Stability against breakup of d d d K⁻ K⁻

Five point charges move in continuous three-dimensional space, with H = Σ pᵢ²/2mᵢ + Σᵢ<ⱼ qᵢqⱼ/rᵢⱼ and ħ = 1. Particles 1 to 5 are d, d, d, K⁻, K⁻, with charges +1, +1, +1, −1, −1 and masses 17.75, 17.75, 17.75, 4.672, 4.672 in muon masses, so that energies are in muonic hartree. Only Coulomb forces act, and nothing decays. E is the bottom of the spectrum, at zero total momentum. No exclusion principle is imposed, as if identical particles were bosons or all had different internal states. Labels such as 14 name groups of particles. Is there a bound state, and by how much?

All bounds are rounded outwards (lower ones down, upper ones up). Percentages come from the printed numbers and, except the first trial function's, are rounded down.

By the HVZ theorem the continuum starts at the lowest breakup into two fragments. A trial energy proves binding only against lower bounds on those. A fragment with no attraction counts as 0, and a pair with attraction −g/r and ν = 1/mᵢ + 1/mⱼ has −g²/(2ν). Triples are bounded below by a verified local energy (Barta) or by their pairs, and quadruples by a splitting into triples or by H₂'s clamped-nuclei curve. Upper bounds come from Gaussians or from their own breakups. Rounded outwards:
14 (d K⁻), 15, 24, 25, 34, 35: g = 1, ν = 1/17.75 + 1/4.672, energy [−1.8493, −1.8492]
124 (d d K⁻), 125, 134, 135, 234, 235: [−1.9935, −1.9856], at least 7.3% below its pair 14
145 (d K⁻ K⁻), 245, 345: [−1.9461, −1.9352], at least 4.6% below its pair 14
1234 (d d d K⁻), 1235: [−2.9364, −1.9856]
1245 (d d K⁻ K⁻), 1345, 2345: [−4.2170, −3.8836]

The breakups, up to symmetry, are:
fragments | their charges | energy
1245 + 3 | 0, +1 | [−4.2170, −3.8836]
124 + 35 | +1, 0 | [−3.8428, −3.8348]
1234 + 5 | +2, −1 | [−2.9364, −1.9856]
145 + 23 | −1, +2 | [−1.9461, −1.9352]
123 + 45 | +3, −2 | 0
The lowest is 1245 + 3.

A first trial function is exp(−Σ aᵢⱼrᵢⱼ²), with a₁₄ = a₁₅ = a₂₄ = a₂₅ = a₃₄ = a₃₅ = 1.0 and the rest zero. Its kinetic energy is (3/2)Σaν ≈ (3/2)(6 × 1.0 × 0.2704) ≈ 2.43. Each ⟨1/r⟩ is √(8/(πΩ)), where Ω is the pair's resistance in a network of conductances aᵢⱼ: Ω₁₂ = Ω₁₃ = Ω₂₃ = 1.000, Ω₁₄ = Ω₁₅ = Ω₂₄ = Ω₂₅ = Ω₃₄ = Ω₃₅ = 0.6667, Ω₄₅ = 0.6667. The potential energy is 3 × 1.596 − 6 × 1.954 + 1.954 ≈ −4.98. The total, about −2.55, is 40% short of −4.2170.

Sums of such Gaussians, symmetrized and with every aᵢⱼ locally optimized as a random search adds terms, under a growing cap on their widths, give in ball arithmetic the upper bounds U. Margins are relative, and rounded down.
Gaussians | U | margin below −4.2170 | below −3.8836 (no proof) | seconds
1 | −3.64 | −13.7% | −6.28% | 0.04
4 | −4.08 | −3.25% | 5.05% | 0.2
12 | −4.18 | −0.878% | 7.63% | 1.1
35 | −4.2147 | −0.0546% | 8.52% | 3.1
100 | −4.2186 | 0.0379% | 8.62% | 11
300 | −4.2190 | 0.0474% | 8.63% | 71

U first passes −4.2170 with 100 Gaussians. The system is bound, by at least 0.00200. A separate splitting of H into triples gives E ≥ −6.722, so the binding energy is at most 2.84.

In the last trial state (⟨1/r⟩ is rounded so as to raise the energy, and ⟨r⟩ is uncertified):
pairs | qᵢqⱼ | ⟨1/r⟩ | ⟨r⟩ | ⟨r⟩ of the pair alone
12, 13, 23 | +1 | 1.5683 | 0.779 | –
14, 15, 24, 25, 34, 35 | −1 | 2.4859 | 0.624 | 0.406
45 | +1 | 1.7730 | 0.729 | –